The best shape of cluster for the t–J model on the square tube at n = 1/4

Spin-½ electrons move on an infinite one-dimensional lattice with sites A, B, C and D in each cell, and the operators c are projected so that no site is doubly occupied. Each cell's bonds, with the far end's cell offset in brackets, are of two types:
  α (legs): A–A(1), B–B(1), C–C(1), D–D(1), with t = 1, J = 1.5
  β (rungs): A–B, A–D, B–C, C–D, with t = 2, J = 6
Each site has four bonds.

  H = Σ_bonds [−t T_ij + J(S_i·S_j − (1/4) n_i n_j)],

with T_ij = Σ_σ (c†_iσ c_jσ + h.c.), n_i = n_i↑ + n_i↓ and S_i the spin at i. There are n = 1/4 electrons per site, or 1 per cell, and e is the ground-state energy per site.

Which of these clusters of six sites gives the highest lower bound on e? Sites are named by position, so B1 is site B of cell 1.
  (a) A0 B0 A1 A2 A3 A4
  (b) A0 A1 B1 A2 A3 A4
  (c) A0 B0 C0 A1 A2 A3
  (d) A0 A1 B1 D1 A2 A3
  (e) A0 B0 C0 B1 A2 B2
  (f) A0 B0 A1 D1 A2 B2
  (g) A0 B0 C0 D0 A1 C1
  (h) A0 B0 C0 A1 B1 C1
  (i) A0 B0 C0 D0 A1 B1

Bounds are rounded outwards (lower ones down, upper ones up), and a tiny safety margin can shift even round values. Gaps come from the printed numbers.

Averaging a ground state over the lattice's symmetries keeps its energy and gives equivalent terms equal means. All sites are equivalent. So if a cluster operator h has the same total coefficient, for each type of term, as one cell of H − μ Σ n_i, then 4e − μ = ⟨h⟩, which is at least the lowest level λ of h over all sectors of particle number and Sᶻ. Each bound has its own best μ, and a cluster's means refer to a mixture of the lowest states of h with the right density. A cell has four α bonds and four β bonds, so with the sites numbered as listed, equal weights are:
cluster | bonds | shape | weight of a bond (α, β) | of a site
(a) | α 13 34 45 56, β 12 | path | 1, 4 | 2/3
(b) | α 12 24 45 56, β 23 | tree | 1, 4 | 2/3
(c) | α 14 45 56, β 12 23 | path | 4/3, 2 | 2/3
(d) | α 12 25 56, β 23 24 | tree | 4/3, 2 | 2/3
(e) | α 24 46, β 12 23 56 | tree | 2, 4/3 | 2/3
(f) | α 13 35, β 12 34 56 | tree | 2, 4/3 | 2/3
(g) | α 15 36, β 12 14 23 34 | 4-ring, two dangling sites | 2, 1 | 2/3
(h) | α 14 25 36, β 12 23 45 56 | two 4-rings | 4/3, 1 | 2/3
(i) | α 15 26, β 12 14 23 34 56 | two 4-rings | 2, 4/5 | 2/3

Upper bounds come from trial states. Uncorrelated sites, filled at random, have energy −15/128. A Fermi sea with one fixed spin direction on each site (hardly any net spin) gives e ≤ −1.0468. Matrix-product states of bond dimension 16, 40 and 100 give e ≤ −1.3971, −1.4033 and −1.4048. A gap is the distance from a lower bound to −1.4048, relative to the energy −15/128 + 1.4048 ≈ 1.2876 gained over the uncorrelated sites.

Each bound is at its best μ. N lists the particle numbers in one optimal mixture, with uncertified probabilities.
cluster | equal weights | optimized weights | gap | N | seconds
(a) | −4.5089 | −1.7485 | 27% | 0 (0.056), 1 (0.450), 2 (0.437), 3 (0.052), others (0.005) | 0.2
(b) | −4.5177 | −1.7290 | 25% | 0 (0.05), 1 (0.40), 2 (0.55) | 0.2
(c) | −2.6915 | −1.6289 | 17% | 0 (0.01), 1 (0.48), 2 (0.51) | 0.2
(d) | −2.7202 | −1.6090 | 16% | 0 (0.16), 1 (0.18), 2 (0.66) | 0.1
(e) | −1.8758 | −1.6244 | 17% | 0 (0.146), 1 (0.209), 2 (0.645) | 0.1
(f) | −1.7598 | −1.6935 | 22% | 0 (0.25), 2 (0.75) | 0.1
(g) | −1.8835 | −1.5921 | 15% | 0 (0.25), 2 (0.75) | 0.1
(h) | −1.6752 | −1.6068 | 16% | 0 (0.25), 2 (0.75) | 0.1
(i) | −1.6576 | −1.5849 | 14% | 0 (0.215), 1 (0.070), 2 (0.715) | 0.1

Cluster (i) is best either way. Reweighting helps (b) most, by 2.7887.

The weights of (a), at μ = −6.99, round to
  h = −4 T_13 − 8 T_12 + 3.61 S_1·S_3 + 1.52 S_3·S_4 + 0.57 S_4·S_5 + 0.3 S_5·S_6 + 24 S_1·S_2 − 3.29 n_1 n_3 + 1.13 n_3 n_4 + 0.43 n_4 n_5 + 0.23 n_5 n_6 − 6 n_1 n_2 + 14.12 n_1 + 12.03 n_2 + 1.81 n_3.
With 0, 1, 2, … electrons the lowest levels are about 0.000, −0.006, −0.014, −0.014, −0.004, 0.49, 0.95. The proved minimum gives e ≥ [−0.0141 − 6.99]/4 ≥ −1.7511. A separate certificate, not shown, has less rounded coefficients, and its own minimum over all particle numbers gives −1.7485.

The weights of (g), at μ = −6.37, round to
  h = −4(T_15 + T_36)/2 − 8(T_12 + T_14 + T_23 + T_34)/4 + 6(S_1·S_5 + S_3·S_6)/2 + 24(S_1·S_2 + S_1·S_4 + S_2·S_3 + S_3·S_4)/4 − 1.5(n_1 n_5 + n_3 n_6)/2 − 6(n_1 n_2 + n_1 n_4 + n_2 n_3 + n_3 n_4)/4 + 13.01(n_1 + n_3)/2 + 9.35(n_2 + n_4)/2 + 3.12(n_5 + n_6)/2.
The levels are about 0.000, 0.15, 0.003, 1.00, 2.30, 3.82, 5.32. The proved minimum gives e ≥ [−0.0001 − 6.37]/4 ≥ −1.5926. A separate certificate with less rounded coefficients gives −1.5921.

For (i), at μ = −6.34, h is the sum over rows of the coefficient times the average of the operators.
operators | equal share | mean at equal shares (uncertified) | optimized coefficient, rounded
T_ij on β bonds, total −8:
  T_12 | 1/5 | 0.40 | −4.82
  T_14, T_23 | 2/5 | 0.40 | −4.49
  T_34 | 1/5 | 0.32 | 0.87
  T_56 | 1/5 | 0.24 | 0.44
S_i·S_j on β bonds, total 24:
  S_1·S_2 | 1/5 | −0.13 | 8.21
  S_1·S_4, S_2·S_3 | 2/5 | −0.05 | 11.45
  S_3·S_4 | 1/5 | −0.03 | 2.78
  S_5·S_6 | 1/5 | −0.04 | 1.56
n_i n_j on β bonds, total −6:
  n_1 n_2 | 1/5 | 0.17 | −5.74
  n_1 n_4, n_2 n_3 | 2/5 | 0.07 | −4.87
  n_3 n_4 | 1/5 | 0.03 | 1.49
  n_5 n_6 | 1/5 | 0.05 | 3.12
n_i, total 25.36:
  n_1, n_2 | 1/3 | 0.38 | 19.31
  n_3, n_4 | 1/3 | 0.20 | 4.43
  n_5, n_6 | 1/3 | 0.18 | 1.62
The terms that leave no choice add −4(T_15 + T_26)/2 + 6(S_1·S_5 + S_2·S_6)/2 − 1.5(n_1 n_5 + n_2 n_6)/2.
The levels are about 0.000, −0.003, 0.001, 0.52, 1.09, 2.18, 4.73. The proved minimum gives e ≥ [−0.0026 − 6.34]/4 ≥ −1.5857. A separate certificate with less rounded coefficients gives −1.5849. Equal weights let ⟨n_1⟩ exceed ⟨n_5⟩ by 0.20, and the optimum brings both to about 0.25.

The gap 0.1801 of (i) splits among the terms of H by the difference of their uncertified means:
term | coefficient per site | mean in the bound | in the best trial state | part of the gap
T_ij on α bonds | −1 | 0.4219 | 0.2754 | 0.147
T_ij on β bonds | −2 | 0.3798 | 0.3875 | −0.015
S_i·S_j on α bonds | 1.5 | −0.0272 | −0.0069 | 0.030
n_i n_j on α bonds | −0.375 | 0.0363 | 0.0453 | −0.003
S_i·S_j on β bonds | 6 | −0.0436 | −0.0409 | 0.016
n_i n_j on β bonds | −1.5 | 0.0582 | 0.0547 | 0.005

Two shapes can share H, each adding its own λ. Pairing (i) with (a), (b), (c), (d), (e), (f), (g) or (h) gains nothing at this precision.

Result: −1.5849 ≤ e ≤ −1.4048, a gap of 14%. The lower bound comes from the separate certificate for cluster (i). The best mean-field energy found, −1.0468, is too high by 0.3580 to 0.5381.

With J tripled, the optimized bounds become (a) −4.8407, (b) −4.8185, (c) −4.1125, (d) −3.8028, (e) −3.8410, (f) −4.8111, (g) −3.7806, (h) −3.8109 and (i) −3.7988, so now (g) is best.